Weighted cluster bounds for the two-orbital Kanamori model on the chain at n = 9/5

Spin-½ electrons move on an infinite one-dimensional lattice. Each site i also has a second orbital, labelled i′. The bonds are j–(j+1). Each site has two bonds.

  H = Σ_bonds [−t T_ij − t′ T_i′j′] + Σ_sites [U d_i + U₂ d_i′ + U′ n_i n_i′ − J_H(2 S_i·S_i′ + (1/2) n_i n_i′ − P_ii′)],

with T_ij = Σ_σ (c†_iσ c_jσ + h.c.), n_i = n_i↑ + n_i↓, d_i = n_i↑ n_i↓, S_i the spin at i and P_ij = c†_i↑ c†_i↓ c_j↓ c_j↑ + h.c. Here t = 1, t′ = 0.5, U = 4, U₂ = 4, U′ = 2 and J_H = 1. There are n = 9/5 electrons per site, and e is the ground-state energy per site. How well do clusters of 2 to 4 sites bound e from below?

Bounds are rounded outwards (lower ones down, upper ones up), and levels are rounded down unless marked “about”. Unless stated otherwise, gaps and percentages come from the printed numbers.

Single bonds. Sharing each site's terms equally among its bonds writes H as a sum of two-site operators h.
  1 per cell: h = −T_12 − 0.5 T_1′2′ + 2(d_1 + d_1′ + d_2 + d_2′) + 0.75(n_1 n_1′ + n_2 n_2′) − (S_1·S_1′ + S_2·S_2′) + 0.5(P_11′ + P_22′). With N = 0 to 8 electrons the lowest levels are 0, −1, 0.25 − 0.25√37 ≥ −1.2707, −1.0838, −0.3399, 2.4162, 7.25 − 0.25√37 ≥ 5.7293, 9.5 and 14.
A bond holds N = 18/5 on average, and the cheapest mixture has N = 3 and 4, with weights 2/5 and 3/5, so e ≥ 2/5 × (−1.0838) + 3/5 × (−0.3399) ≥ −0.6375.

Upper bounds come from trial states. Uncorrelated sites, filled at random so as to minimize just the on-site terms, have energy 0.8. A Hartree–Fock state in a tripled cell (local spins up to 0.48 per orbital, hardly any net spin) gives e ≤ 0.2119. Matrix-product states of bond dimension 16, 40 and 100 give e ≤ 0.0964, 0.0594 and 0.0498. A gap is the distance from a lower bound to 0.0498, relative to the energy 0.8 − 0.0498 = 0.7502 gained over the uncorrelated sites.

Anderson's clusters. Averaging a ground state over the lattice's symmetries keeps its energy and gives equivalent terms equal means. So if a cluster operator h has the same total coefficient, for each type of term, as one cell of H − μ Σ (n_i + n_i′), then e − 1.8μ = ⟨h⟩, which is at least the lowest level λ of h over all sectors of particle number and Sᶻ. Each bound has its own best μ, and a cluster's means refer to a mixture of the lowest states of h with the right density. The table gives the lower bound on e when each total is shared equally, and when the shares are optimized.
row | sites | bonds | largest sector | equal weights | optimized | gap | seconds
(a) | 0 1 2 | 2 | 400 | −0.2146 | −0.1689 | 29% | 0.3
(b) | 0 1 2 3 | 3 | 4900 | −0.1419 | −0.0736 | 16% | 7

Number the sites as listed, from 1. Row (a) has bonds 12 23. In its certificate, at μ = 1.88, h is the sum over rows of the coefficient times the average of the operators.
operators | equal share | mean at equal shares (uncertified) | optimized coefficient, rounded
d_i, total 4:
  d_1, d_3 | 2/3 | 0.04 | 1.75
  d_2 | 1/3 | 0.10 | 2.25
d_i′, total 4:
  d_1′, d_3′ | 2/3 | 0.04 | 1.59
  d_2′ | 1/3 | 0.06 | 2.41
n_i n_i′, total 1.5:
  n_1 n_1′, n_3 n_3′ | 2/3 | 0.76 | 0.37
  n_2 n_2′ | 1/3 | 0.84 | 1.13
S_i·S_i′, total −2:
  S_1·S_1′, S_3·S_3′ | 2/3 | 0.13 | −0.92
  S_2·S_2′ | 1/3 | 0.10 | −1.08
P_ii′, total 1:
  P_11′, P_33′ | 2/3 | −0.01 | 0.58
  P_22′ | 1/3 | −0.01 | 0.42
n_i, total −1.88:
  n_1, n_3 | 2/3 | 0.77 | −0.54
  n_2 | 1/3 | 0.87 | −1.34
n_i′, total −1.88:
  n_1′, n_3′ | 2/3 | 1.01 | −0.4
  n_2′ | 1/3 | 0.99 | −1.48
The terms that leave no choice add −(T_12 + T_23)/2 − 0.5(T_1′2′ + T_2′3′)/2.
With 0, 1, 2, … electrons the lowest levels are about 0.00, −1.69, −2.71, −3.28, −3.555, −3.554, −3.552, −2.76, −1.94, −0.83, 0.59, 3.10, 6.48. The proved minimum gives e ≥ −3.5546 + 1.88 × 1.8 = −0.1706. A separate certificate, not shown, has less rounded coefficients, and its own minimum over all particle numbers gives −0.1689. Equal weights let ⟨n_2⟩ exceed ⟨n_1⟩ by 0.10, and the optimum brings both to about 0.85.

Reweighting (a) gains 0.0457, or 17% of its gap at equal weights. By the unrounded bounds of separate runs, reweighting only d_i with d_i′ gives 57% of that gain, only S_i·S_i′ gives 16%, only n_i with n_i′ gives 13%, only n_i n_i′ gives 7% and only P_ii′ gives under 1%. Reweighting all but d_i with d_i′ gives 49%, all but S_i·S_i′ gives 92%, all but n_i with n_i′ gives 79%, all but n_i n_i′ gives 88% and all but P_ii′ gives over 99%.

The gap 0.2187 of (a) splits among the terms of H by the difference of their uncertified means:
term | coefficient per site | mean in the bound | in the best trial state | part of the gap
T_ij | −1 | 1.11965 | 0.90276 | 0.2169
T_i′j′ | −0.5 | 0.78679 | 0.53472 | 0.1260
d_i | 4 | 0.07007 | 0.04966 | −0.0816
d_i′ | 4 | 0.03888 | 0.03172 | −0.0286
n_i n_i′ | 1.5 | 0.78248 | 0.78929 | 0.0102
S_i·S_i′ | −2 | 0.12750 | 0.14147 | −0.0279
P_ii′ | 1 | −0.01032 | −0.00668 | 0.0036
These approximate parts add up to 0.2186.

Result: −0.0736 ≤ e ≤ 0.0498, a gap of 16%. The lower bound comes from row (b), by a separate certificate that is not shown. The best mean-field energy found, 0.2119, is too high by 0.1621 to 0.2855.